A one-dimensional cluster A₂BC with contact forces

The real line holds two bosons A of mass 1, one particle B of mass 2 and one particle C of mass 3. H = Σpᵢ²/2mᵢ + Σgᵢⱼδ(xᵢ − xⱼ) over six pairs (ħ = 1), where g(AA) = −1, g(AB) = −2, g(AC) = −2 and g(BC) = −3. Is A₂BC stable, and where is the bottom E of its spectrum?

Decimal bounds, including those on the margin of stability, are rounded outwards (lower ones down, upper ones up). Percentages come from the printed bounds.

A pair of reduced mass μ has the cusp exp(−κ|x|), with κ = −μg: κ(AA) = 1 × 1/2 = 1/2, κ(AB) = 2 × 2/3 = 4/3, κ(AC) = 2 × 3/4 = 3/2 and κ(BC) = 3 × 6/5 = 18/5. So A₂ is bound at −½ × 1/2 × 1 = −1/4, AB is bound at −½ × 4/3 × 2 = −4/3, AC is bound at −½ × 3/2 × 2 = −3/2 and BC is bound at −½ × 18/5 × 3 = −27/5.

Hall–Post: the internal kinetic energy is the sum of the pairs' relative ones with weights (mᵢ + mⱼ)/7, and each weight divides that pair's energy. That gives E ≥ −(1/4)/(2/7) − 2 × (4/3)/(3/7) − 2 × (3/2)/(4/7) − (27/5)/(5/7) = −35833/1800 ≥ −19.9073.

Barta: E is at least the least Hψ/ψ of any positive ψ. The product ψ of the six cusps cancels every δ, and decays in each gap at the rate a = Σκ of the pairs spanning it. With vᵢ = −∂ᵢ ln ψ/mᵢ, the six orderings up to reflection have
ordering | a | v | Hψ/ψ = −Σ½mv² | probability, rounded to sum to 1
AABC | 10/3, 17/3, 33/5 | −10/3, −7/3, −7/15, 11/5 | −50/9 − 49/18 − 49/225 − 363/50 = −709/45 | 0.1729
AACB | 10/3, 17/3, 94/15 | −10/3, −7/3, −1/5, 47/15 | −50/9 − 49/18 − 3/50 − 2209/225 = −817/45 | 0.1821
ABAC | 10/3, 104/15, 33/5 | −10/3, −9/5, 1/3, 11/5 | −50/9 − 81/25 − 1/18 − 363/50 = −145/9 | 0.1413
ABCA | 10/3, 104/15, 10/3 | −10/3, −9/5, 6/5, 10/3 | −50/9 − 81/25 − 54/25 − 50/9 = −743/45 | 0.2798
ACAB | 10/3, 104/15, 94/15 | −10/3, −6/5, 2/3, 47/15 | −50/9 − 54/25 − 2/9 − 2209/225 = −799/45 | 0.1488
BAAC | 94/15, 104/15, 33/5 | −47/15, −2/3, 1/3, 11/5 | −2209/225 − 2/9 − 1/18 − 363/50 = −781/45 | 0.0751
The least value, in AACB, proves E ≥ −817/45 ≥ −18.1556. The probabilities go as 1/Πa, and averaging with their unrounded values gives E ≤ −16.8720.

The v need not be a gradient. Squaring ∂ᵢ + mᵢvᵢ proves E ≥ −max Σ½mv² whenever the separation speeds of two neighbours, before and after their exchange, add up to at least −2g: 2 for AA, 4 for AB, 4 for AC and 6 for BC. The optimum rounds to this, with v reversed and negated in mirror images.
ordering | v | Σ½mv²
AABC | −3.4, −2.4, −0.55, 2.3 | 16.8975
AACB | −3.26, −2.26, −0.15, 3 | 16.90135
ABAC | −3.47, −1.8, 0.35, 2.24 | 16.8481
ABCA | −3.45, −1.78, 1.22, 3.33 | 16.8967
ACAB | −3.26, −1.18, 0.71, 3.04 | 16.89605
BAAC | −3.06, −0.73, 0.27, 2.19 | 16.86065
In ABCA, for instance, AB has 1.67 + 2.33 = 4 with BACA, BC has 3 + 3 = 6 with ACBA and CA has 2.11 + 1.89 = 4 with ABAC. Hence E ≥ −16.90135.

For an upper bound, let the rate in a gap depend freely on the two groups that it separates: a = 3.4 for A–ABC, 6.1 for B–A₂C, 6.7 for C–A₂B, 5.7 for A₂–BC and 6.9 for AB–AC.
ordering | probability | v | Σ½mv² | contacts Σga
AABC | 0.1689 | −3.4, −2.3, −0.5, 67/30 | 16.16 | −3.4 − 11.4 − 20.1 = −34.9
AACB | 0.1855 | −3.4, −2.3, −2/15, 3.05 | 17.75 | −3.4 − 11.4 − 18.3 = −33.1
ABAC | 0.1395 | −3.4, −1.75, 0.2, 67/30 | 16.34 | −6.8 − 13.8 − 13.4 = −34
ABCA | 0.2750 | −3.4, −1.75, 7/6, 3.4 | 16.66 | −6.8 − 20.7 − 6.8 = −34.3
ACAB | 0.1533 | −3.4, −7/6, 0.8, 3.05 | 17.44 | −6.8 − 13.8 − 12.2 = −32.8
BAAC | 0.0778 | −3.05, −0.8, 0.2, 67/30 | 17.12 | −12.2 − 6.9 − 13.4 = −32.5
The unrounded entries give E ≤ −16.8756, and sums of 3, 8 and 24 such functions, with identical particles told apart and then symmetrized, give −16.8800, −16.8820 and −16.8823 (0.53 s).

Against E ≤ −16.8823, relative gaps are 18% for Hall–Post, 7.5% for Barta and 0.036% for the unrounded v, whose bound is −16.8883 (10 ms). Uncertified, the optimum's multipliers (and the trial state) give probability 0.274 (0.277) to ABCA, 0.191 (0.188) to AACB and 0.166 (0.168) to AABC, the trial state's three likeliest orderings, while ⟨δ⟩ is 1.72 (1.72) for AA, 2.38 (2.37) for AB, 2.48 (2.49) for AC and 4.21 (4.21) for BC.

The same bound on the fragments gives thresholds of at least −10.2925 for A + ABC, −113/20 for A₂ + BC, −4 for B + A₂C, at least −3.6219 for C + A₂B and −17/6 for AB + AC. So A₂BC is stable, by at least 6.5898, or about 39% of |E|.